Magnetization steps of spins 1/2 on a ring of 16 with second-neighbour bonds

All 16 sites have spin s = 1/2. H = Σ J Sᵢ·Sⱼ over 32 bonds:
J = 3 on 1–3, 1–15, 2–4, 2–16, 3–5, 4–6, 5–7, 6–8, 7–9, 8–10, 9–11, 10–12, 11–13, 12–14, 13–15, 14–16
J = 2 on 1–2, 1–16, 2–3, 3–4, 4–5, 5–6, 6–7, 7–8, 8–9, 9–10, 10–11, 11–12, 12–13, 13–14, 14–15, 15–16
Bound the lowest energy E(S) of each total spin. With M the total Sᶻ, which M are provably the ground state's in H − hM?

Bounds on E(S) are rounded outwards (lower ones down, upper ones up). Gaps, steps and percentages come from the printed numbers.

The polarized state has E(8) = 16×0.5 + 16×0.75 = 20. A magnon Σ uᵢS⁻ᵢ lowers this by ε if εuᵢ = Σⱼ J sⱼ(uᵢ − uⱼ). Here Σⱼ J sⱼ is 5 on every site, which leads to ε(ε − 4)(ε − 8)²(ε² − 10ε + 23)²(ε⁴ − 20ε³ + 137ε² − 358ε + 977/4)² = 0. The largest ε is 8 (2-fold). Magnons are bosons whose hard cores and SᶻSᶻ repulsion (J > 0) only raise the energy, so E(8 − k) ≥ 20 − 8k, and ε is the saturation field. A mode with this ε has u = 1 on {1,5,9,13} and −1 on {3,7,11,15}, and 0 elsewhere.

For S = 3, split H − 8.5M into solvable pieces and their symmetry images, whose minima add up to a lower bound. S(A) sums the spins on the sites A, and a ⊗ b → c gives the sizes of two spins and of their sum. M′ is a piece's own M:
  2 S₁·S₃ − 2M′ is least at 1/2 ⊗ 1/2 → 0: 2×(−0.75) − 2×0 = −1.5 [16 images]
  0.5 S(1,2,3)² − 1.5M′ is least at spin 1/2: 0.5×0.75 − 1.5×(1/2) = −0.375 [16 images]
Bonds in several pieces get their full J: 2×1 = 2 on 1–2; 2 + 1 = 3 on 1–3 (and bonds equivalent by symmetry). The pieces' fields total 2×2 + 3×1.5 = 8.5 on every site. Subtract the squares' s(s+1) terms, 18. The sum is −16×1.5 − 16×0.375 − 18 = −48, so at M = S, E(S) ≥ −48 + 8.5S.

A moment bound minimizes ⟨H⟩ requiring only ⟨O†O⟩ ≥ 0 for spin polynomials O of a given degree (at degree 3, scalars and vectors on connected sites), and that S² acts as S(S+1) in the moments used. From degree 2 it also uses two facts about a sector's lowest state: ⟨[H, Sᵢ·Sⱼ×Sₖ]⟩ = 0, and ⟨[O, [H, O]]⟩ ≥ 0 for O = Σ c Sᵢ·Sⱼ. At S = 3 the sizes are 8 (<0.1 s), 220 (0.4 s) and 833 (2 s) moments. Certified bounds on E(S), with the pieces retuned for each S:
S | multiplets | magnons ≥ | pieces ≥ | degree 1 ≥ | degree 2 ≥ | degree 3 ≥ | trial ≤
7 | 15 | 12.000 | 11.500 | −8.001 | 11.590 | 11.994 | 12.000
6 | 104 | 4.000 | 3.000 | −15.001 | 3.306 | 3.983 | 4.164
5 | 440 | −4.000 | −5.500 | −21.001 | −4.123 | −3.365 | −2.774
4 | 1260 | −12.000 | −14.000 | −26.001 | −10.551 | −9.821 | −9.290
3 | 2548 | −20.000 | −22.500 | −30.001 | −15.795 | −15.193 | −14.277
2 | 3640 | −28.000 | −28.000 | −33.001 | −19.541 | −19.160 | −18.802
1 | 3432 | −36.000 | −28.000 | −35.001 | −21.709 | −21.394 | −20.854
0 | 1430 | −44.000 | −28.000 | −36.001 | −22.652 | −22.433 | −22.369

Relative to the spectrum's width, about 20 + 22.369 = 42.369, the worst gaps to the trial energies are 51% for magnons (at S = 0), 22% for pieces (at S = 2), 47% for degree 1 (at S = 7), 3.6% for degree 2 (at S = 3) and 2.2% for degree 3 (at S = 3).

M = S is lowest wherever its trial energy − hS is below the lower bound − hS′ of every other spin S′. That proves these steps below saturation:
  M = 0 between h = 0 and −21.394 + 22.369 = 0.975
  M = 1 between h = −20.854 + 22.433 = 1.579 and −19.16 + 20.854 = 1.694
  M = 2 between h = −18.802 + 21.394 = 2.592 and −15.193 + 18.802 = 3.609
  M = 4 between h = −9.29 + 15.193 = 5.903 and −3.365 + 9.29 = 5.925
  M = 6 between h = 4.164 + 3.365 = 7.529 and 12 − 4.164 = 7.836
The widest of these, at 1/4 of the full M, spans 13% of the saturation field. The table leaves M = 3, 5 and 7 undecided.